Sums of squares for the gap of a qutrit chain with a matrix-product ground state

On an infinite chain with the states |0⟩, |1⟩, |2⟩, Ω has amplitudes ⋯A(s₁)A(s₂)⋯, where
A(0) = [[1,1], [0,0]]
A(1) = [[0,0], [0,1]]
A(2) = [[2,1], [3,0]]
In H = Σhᵢ, each h = P₁ + 3P₂ acts on 2 adjacent sites. The P's project on the spans of these orthogonal vectors (squared norms in brackets):
P₁: φ₁ = |10⟩ (1)
P₂: φ₂ = |01⟩ − |21⟩ (2); φ₃ = 2|00⟩ + 3|11⟩ + |12⟩ − |20⟩ (15); φ₄ = |01⟩ − 2|02⟩ − 2|12⟩ − 2|20⟩ + |21⟩ + 2|22⟩ (18); φ₅ = 33|00⟩ − 17|01⟩ − 11|02⟩ − 18|11⟩ − 8|12⟩ + 4|20⟩ − 17|21⟩ + 2|22⟩ (2196)
Bound the bulk gap Δ.

All bounds are rounded outwards (lower ones down, upper ones up). The percentage width comes from the printed bounds, as does the percentage after “at least”, which is rounded down.

The entries of A(s₁)A(s₂) give the 2-site states that occur in Ω:
(1,1): |00⟩ + 5|02⟩ + 2|20⟩ + 7|22⟩
(1,2): |00⟩ + |01⟩ + |02⟩ + 2|20⟩ + |21⟩ + 2|22⟩
(2,1): 3|12⟩ + 3|20⟩ + 6|22⟩
(2,2): |11⟩ + 3|20⟩ + 3|22⟩
They span 4 of 9 dimensions. Products of length 2 span all 2×2 matrices and 3 sites have exactly 4 zero-energy states. So on any longer stretch those differ only by their end indices, and Ω is the infinite chain's only one.

The transfer map E(X) = ΣA(s)XA(s)ᵀ is [[5,3,3,2], [6,0,3,0], [6,3,0,0], [9,0,0,1]] on X₁₁,X₁₂,X₂₁,X₂₂. From (x + 3)(x³ − 9x² − 31x + 75) = 0 its top eigenvalue is λ = 11.17, with left eigenvector L = [[1,0.3670], [0.3670,0.1966]] and right R = [[1,0.7341], [0.7341,0.8846]]. The next in modulus is −3.896, so the correlation length is 0.949.

Upper bound. Superpose, with phases zˣ = e^(ikx), the states in which site x has B in place of A, where B(0) = 0, B(1) = e₁₂ − 3e₂₁, B(2) = 4e₁₁ + 4e₂₁ in matrix units eᵢⱼ. A term of H feels only the copies with B under it, and each φ contributes (from unrounded λ, L and R, here and below):
φ | N = ⟨φ|BA + zAB⟩ | weight × tr(N†LNR)/‖φ‖²
φ₁ | −3e₂₁ − 3e₂₂ | 5.9320
φ₂ | −ze₁₂ − 3ze₂₂ | 6.5969
φ₃ | −e₁₁ − e₁₂ + (−10−5z)e₂₁ − 7e₂₂ | 15.539 + 7.2249 cos k
φ₄ | (2+2z)e₁₁ + 3ze₁₂ + (20+16z)e₂₁ + (6+3z)e₂₂ | 50.718 + 50.080 cos k
φ₅ | (8+38z)e₁₁ + (6−51z)e₁₂ + (80+46z)e₂₁ + (48−51z)e₂₂ | 7.9378 − 0.97815 cos k
The sum 86.72 + 56.33 cos k, over λ²tr(LR) = 213.8, is the energy per site: 0.1421 at k = π. Less their component 1.13 along Ω, copies 0,1,2,3 sites apart overlap by 0.394, −0.103, 0.0346, −0.0115, and the Fourier sum of all overlaps is the squared norm per site, 0.7038. So Δ ≤ 0.202. The single mode Σₓe^(ikx)(Oₓ − ⟨O⟩)Ω with O = |2⟩⟨2| and k = π gives 0.564. Optimizing B on 1, 2, 3, 4, 5 sites (8, 24, 72, 216, 648 parameters, 1 s) gives Δ ≤ 0.197, 0.1412, 0.1397, 0.1396, 0.1396 at k = π.

Lower bounds. Let εₘ be the least nonzero level of m consecutive terms with open ends. Terms more than 1 apart commute, so their products are ≥ 0, and ‖h‖ ≤ 3. Squaring the block and adding its translates, as Knabe did, then gives Δ ≥ (mεₘ − 3)/(m − 1), which no length below makes positive. More flexibly, a semidefinite program makes Σᵢⱼhᵢhⱼ/(m − |i − j|) − γΣhᵢ/m + Y⊗1 − 1⊗Y ≥ 0 on the block, where Y acts on the excited states of m − 1 terms, within each class of strings that they connect. Over all translates Y cancels and only distant products are missing, so H² ≥ γH and Δ ≥ γ.
m | largest matrix | εₘ ≥ | unknowns in Y | γ | seconds
2 | 27 | 0.2634 | 11 | fails (≈ −1.7) | <0.01
3 | 81 | 0.1983 | 276 | 0.0697 | 0.09
4 | 243 | 0.1852 | 3003 | 0.1367 | 8

What mattered at m = 3. Each version of that inequality is limited by a worst block state (uncertified), whose products at distance 0, 1, … add up to about the best γ, in units of its energy. With Y = 0 it has 41, 55, 4% of its energy on successive terms, whereas Y forces equal shares.
version | % of its energy in the leading parts of h | products by distance | γ
Y = 0 | P₂: 84, P₁: 16 | 2.680, −3.632, 0.138 | none
no products beyond distance 1 | P₂: 87, P₁: 13 | 2.731, −3.705 | none
full | P₂: 82, P₁: 18 | 2.6408, −2.9036, 0.3325 | 0.0697
The best trial state puts 18, 82% of its energy in P₁, P₂.

So 0.1367 ≤ Δ ≤ 0.1396, a width of 2.1% of the upper bound. The level ε₄ exceeds Δ by at least 32%. A ring of 9 sites has gap 0.158 (uncertified), but these bounds are for the infinite chain.